A band-filling lower bound for the attractive Hubbard model on the tetragonal lattice of chains at n = 3/4

Spin-½ electrons move on an infinite three-dimensional lattice. The bond vectors, in the lattice basis, are of two types:
  α (chains): (1,0,0), with t = 1
  β (between chains): (0,1,0), (0,0,1), with t = 0.7
Each site has six bonds.

  H = −Σ_bonds t T_ij + Σ_sites U d_i,

with T_ij = Σ_σ (c†_iσ c_jσ + h.c.), n_i = n_i↑ + n_i↓ and d_i = n_i↑ n_i↓. Here U = −3. There are n = 3/4 electrons per site, and e is the ground-state energy per site. How well does Pauli's principle for the Hubbard operators bound e?

Bounds are rounded outwards (lower ones down, upper ones up). Gaps and percentages come from the printed numbers.

All sites are equivalent, so a ground state averaged over lattice symmetries and spin rotations has ⟨n_iσ⟩ = 3/8. Split c_σ into ξ_σ = c_σ(1 − n_−σ) and η_σ = c_σ n_−σ. Their mean anticommutators are 5/8 and 3/8, with no cross term. On a site Σ_σ η†η = 2d and ξ†η = 0, so for any μ and λ, H − μN is a quadratic form in (ξ, η). Each level ε of the hopping matrix gives it the block [[ε − μ, ε − λ], [ε − λ, ε − μ − 1.5]]. Since 0 ≤ A†A ≤ {A, A†} for any sum A of these operators, the matching block of occupations lies between 0 and diag(5/8, 3/8). Its least energy f is the sum of the negative eigenvalues of that diagonal matrix times the form's block. They solve E² − τE + D = 0, with τ the product's trace and D its determinant. With both spins,
  e ≥ 0.75μ + 2 avg f(ε),
where avg is the mean over the levels.

The band is ε = −2 cos k₁ − 1.4 cos k₂ − 1.4 cos k₃. Let w sum the products of t over the walks of j steps from the origin to each site. By j:
    1: 1 on (−1,0,0), (1,0,0); 0.7 on (0,−1,0), (0,0,−1), (0,0,1), (0,1,0). Σw² = 3.96.
    2: 3.96 on (0,0,0); 1.4 on (−1,−1,0), (−1,0,−1), (−1,0,1), (−1,1,0), (1,−1,0), (1,0,−1), (1,0,1), (1,1,0); 1 on (−2,0,0), (2,0,0); 0.98 on (0,−1,−1), (0,−1,1), (0,1,−1), (0,1,1); 0.49 on (0,−2,0), (0,0,−2), (0,0,2), (0,2,0). Σw² = 38.1636.
    3: 8.88 on (−1,0,0), (1,0,0); 7.287 on 4 sites; 2.94 on 8 sites; 2.1 on 8 sites; 1.47 on 8 sites; 1.029 on 8 sites; 1 on (−3,0,0), (3,0,0); 0.343 on 4 sites. Σw² = 502.7676.
    4: 38.1636 on (0,0,0); 20.748 on 8 sites; 17.5224 on 4 sites; 15.76 on (−2,0,0), (2,0,0); 9.7216 on 4 sites; 5.88 on 8 sites; 4.116 on 16 sites; 2.94 on 8 sites; 2.8 on 8 sites; 1.4406 on 4 sites; 1.372 on 8 sites; 1 on (−4,0,0), (4,0,0); 0.9604 on 8 sites; 0.2401 on 4 sites. Σw² ≈ 7715.7.
The moment M_j = avg ε^j is (−1)^j w at the start, and M_2j = Σw². So M_2 = 3.96, M_4 = 38.1636, M_6 = 502.7676 and M_8 ≈ 7715.7, and odd ones vanish. Numbers marked ≈ are rounded from exact fractions, which the later steps use.

A site's |t| add up to 4.8, so x = ε/4.8 lies in [−1, 1], and any polynomial p(x) ≤ f there gives a bound. It suffices that p ≤ 0, p ≤ τ and p² − τp + D ≥ 0, which exact root isolation confirms. The mean of x^j is M_j/4.8^j, shown rounded where it is long.
  μ = −1.2, λ = −0.3: τ = ε + 0.6375, D = (9/128)ε − 27/256, p = −2.734x² + 1.832x − 0.308, and −0.9 + 2(−0.308 − 2.734 × 0.171875) gives e ≥ −2.4559.
  μ = −1.3, λ = −0.4: τ = ε + 0.7375, D = (9/128)ε − 63/640, p = 1.445x⁴ + 0.487x³ − 3.316x² + 1.596x − 0.214, and −0.975 + 2(−0.214 − 3.316 × 0.171875 + 1.445 × 0.0718926) gives e ≥ −2.3352.
  μ = −1.4, λ = −0.4: τ = ε + 0.8375, D = (15/128)ε − 9/128, p = −3.412x⁶ − 1.912x⁵ + 5.404x⁴ + 2.36x³ − 4.404x² + 1.242x − 0.1, and −1.05 + 2(−0.1 − 4.404 × 0.171875 + 5.404 × 0.0718926 − 3.412 × 0.0411074) gives e ≥ −2.2674.
For the last, with each entry rounded from its exact value:
ε | τ | D | roots | f | p
−4.8 | −3.963 | −0.633 | −4.116, 0.154 | −4.116 | −4.202
−3.6 | −2.763 | −0.492 | −2.930, 0.168 | −2.930 | −2.948
−2.4 | −1.563 | −0.352 | −1.762, 0.200 | −1.762 | −1.773
−1.2 | −0.363 | −0.211 | −0.675, 0.313 | −0.675 | −0.700
0 | 0.838 | −0.070 | −0.077, 0.914 | −0.077 | −0.100
1.2 | 2.038 | 0.070 | 0.035, 2.002 | 0 | −0.009
2.4 | 3.238 | 0.211 | 0.067, 3.171 | 0 | −0.060
3.6 | 4.438 | 0.352 | 0.081, 4.357 | 0 | −0.001
4.8 | 5.638 | 0.492 | 0.089, 5.549 | 0 | −0.822

Upper bounds come from trial states. Uncorrelated sites, filled at random so as to minimize just the on-site terms, have energy −1.125. A BCS state (on-site pair amplitudes up to 0.26) gives e ≤ −2.0174. Separate rods holding 2/3 of the bonds, in matrix-product states of bond dimension 50, give e ≤ −1.7972. A gap is the distance from a lower bound to −2.0174, relative to the energy −1.125 + 2.0174 = 0.8924 gained over the uncorrelated sites.

Higher degrees use longer walks:
highest degree allowed | μ | λ | lower bound | gap | seconds
2 | −1.2 | −0.3 | −2.4559 | 49% | 0.2
4 | −1.3 | −0.4 | −2.3352 | 36% | 0.2
6 | −1.4 | −0.4 | −2.2674 | 28% | 0.2
8 | −1.48 | −0.65 | −2.2214 | 23% | 0.3
12 | −1.43 | −0.58 | −2.1956 | 20% | 0.3
16 | −1.39 | −0.56 | −2.1897 | 19% | 0.4
24 | −1.38 | −0.54 | −2.1866 | 19% | 0.9

Bounding the two parts of H separately gives −1.5621 for the free band (at degree 24) and −1.125 for the on-site term, or −2.6871 together, a gap of 75%. The table's last row closes 75% of that. With λ = μ, so that no multiple of ξ†η = 0 is added to H − μ Σ c†c, degree 24 gives −2.4811 in place of −2.1866.

Anderson's bound instead spreads one cell of H − μN over equivalent terms of an operator h on the sites 011 101 110 111 112 211, numbered from 1, and takes its lowest level over all particle numbers. Sites are named by position, so 100 is the site at (1,0,0). The best weights, at μ = −1.8, round to
  h = −(T_14 + T_46)/2 − 1.4(T_24 + T_34 + T_45)/3 − 3 d_4 + 1.8 n_4.
With 0, 1, 2, … electrons the lowest levels are about 0.00, −0.50, −1.263, −1.263, −1.263, −1.263, −1.263, −1.263, −1.263, −1.263, −1.263, −0.03, 0.60. The proved minimum gives e ≥ −1.2635 − 1.8 × 0.75 = −2.6135.
Below, n varies, and new upper bounds are from mean-field states.
n | separate parts | degree 24 | cluster | upper bound
1/4 | −1.1937 | −0.9302 | −1.2787 | −0.8639
1/2 | −2.0433 | −1.6256 | −2.1185 | −1.4981
3/4 | −2.6871 | −2.1866 | −2.6135 | −2.0174
1 | −3.1492 | −2.6281 | −3.0251 | −2.4391
The cluster never beats the degree-24 bound here.

Result: −2.1866 ≤ e ≤ −2.0174, a gap of 19%. The lower bound comes from band filling at degree 24, by a separate certificate that is not shown.